A particle in a polyiamond of 17 triangles

·· ▲A ·· ▲B ·· ··
▲C ▼D ▲E ▼F ▲G ··
▼H ▲I ▼J ▲K ▼L ▲M
▲N ▼O ▲P ▼Q ·· ··

These equilateral triangles of side 1 are joined along their common edges. Bound the lowest eigenvalue λ₁ of the continuum −∇² with hard walls. How much must be known about the higher levels?

Bounds are rounded outwards (lower ones down, upper ones up), and the tabulated levels μ are rounded down and Ritz values up. Gaps come from the printed bounds.

The area is 17√3/4, so Faber–Krahn gives λ₁ ≥ 2.468. Along the three lattice directions, chord lengths ℓ are at most (4, 3, 3) in E, F, I and J; (3, 3, 3) in G, K and L; (4, 3, 2) in O. Each chord costs at least π²/ℓ², |∇ψ|² is 2/3 of the three squared derivatives' sum, and no triangle, listed or not, has a smaller Σ1/ℓ² than the first, so λ₁ ≥ (2π²/3)(1/16 + 1/9 + 1/9) ≥ 1.873.

Crouzeix–Raviart functions are linear on each triangle and match only at edge midpoints. Their lowest level μ obeys μu = 16u − 4s, where s sums u over the other edges of an edge's two triangles. By Collatz–Wielandt, the largest s/u for any positive u on the 19 inner edges bounds μ from below:

edge | u | s | s/u ≤
AD | 28 | 33 + 60 = 93 | 3.322
BF | 29 | 61 + 37 = 98 | 3.380
CD | 33 | 28 + 23 + 60 = 111 | 3.364
CH | 23 | 33 + 44 = 77 | 3.348
DE | 60 | 28 + 33 + 61 + 80 = 202 | 3.367
EF | 61 | 29 + 60 + 80 + 37 = 206 | 3.378
EJ | 80 | 60 + 61 + 74 + 75 = 270 | 3.375
FG | 37 | 29 + 61 + 35 = 125 | 3.379
GL | 35 | 37 + 54 + 27 = 118 | 3.372
HI | 44 | 23 + 74 + 51 = 148 | 3.364
IJ | 74 | 80 + 44 + 51 + 75 = 250 | 3.379
IO | 51 | 44 + 74 + 24 + 29 = 171 | 3.353
JK | 75 | 80 + 74 + 54 + 45 = 253 | 3.374
KL | 54 | 35 + 75 + 45 + 27 = 182 | 3.371
KQ | 45 | 75 + 54 + 22 = 151 | 3.356
LM | 27 | 35 + 54 = 89 | 3.297
NO | 24 | 51 + 29 = 80 | 3.334
OP | 29 | 51 + 24 + 22 = 97 | 3.345
PQ | 22 | 45 + 29 = 74 | 3.364

So μ ≥ 16 − 4×98/29 = 72/29, from BF. Liu's bound 1/λ₁ ≤ 1/μ + (0.1893h)² allows for what such functions miss on triangles of side h. With h = 1 it gives λ₁ ≥ 2.279. From above, take a continuous piecewise linear ψ with these values on the lattice with h = 1/2, where dots lie on the wall:

         ·       ·
       ·   ·   ·   ·
     ·   4   ·   4   ·
   ·   8  12  12   8   ·
 ·   7  15  19  16   8   ·
   ·  11  19  19  12   4   ·
     ·  11  15  11   ·   ·   ·
   ·   4   8   7   ·
 ·   ·   ·   ·   ·

With Σψ² = 3002 and Σψψ′ = 7326 over neighbouring pairs, λ₁ ≤ 32(9006 − 7326)/(9006 + 7326) ≤ 3.292. On finer meshes, the same two methods give:

h | edges | μ | lower | upper | gap/upper | time
1/2 | 89 | 2.820 | 2.750 | 3.285 | 16% | 7 ms
1/4 | 382 | 2.9293 | 2.910 | 3.086 | 5.7% | 10 ms
1/8 | 1580 | 2.969 | 2.964 | 3.026 | 2.0% | 30 ms
1/16 | 6424 | 2.985 | 2.983 | 3.007 | 0.80% | 0.2 s (also bounding λ₂ to λ₅)

The finest mesh also proves λ₂ ≥ ρ = 7.09. For a normalized trial state u of energy Λ < ρ and a field σ with div σ = −Λu, let η² = ∫|σ − ∇u|². Lehmann–Goerisch gives 1/λ₁ ≤ 1/Λ + ρη²/(Λ²(ρ − Λ)).

degree | triangles | η² | lower | upper Λ | gap/upper | time
2 | 68 | 0.038 | 2.957 | 3.0223 | 2.2% | 8 ms
4 | 68 | 0.0090 | 2.984 | 3.0005 | 0.55% | 10 ms
2 | 128, graded | 0.0064 | 2.989 | 3.001 | 0.40% | 10 ms
4 | 188, graded | 4.35×10⁻⁵ | 2.994799 | 2.994875 | 0.0025% | 20 ms

Keep degree 4 without grading, whose lowest Ritz values are 3.001, 7.131, 7.525 and 12.43. With n states, ρ must bound level n + 1 and exceed the n-th of these.

n | source of ρ | ρ | λ₁ ≥ | gap/3.001
1 | two equal discs (Krahn–Szegő) | 4.93 | 2.977 | 0.80%
1 | h = 1/2 | 6.22 | 2.983 | 0.60%
1 | h = 1/4 | 6.84 | 2.984 | 0.57%
1 | h = 1/16 | 7.09 | 2.984 | 0.57%
2 | h = 1/16 | 7.49 | 2.985 | 0.53%
4 | h = 1/16 | 13.6 | 2.988 | 0.43%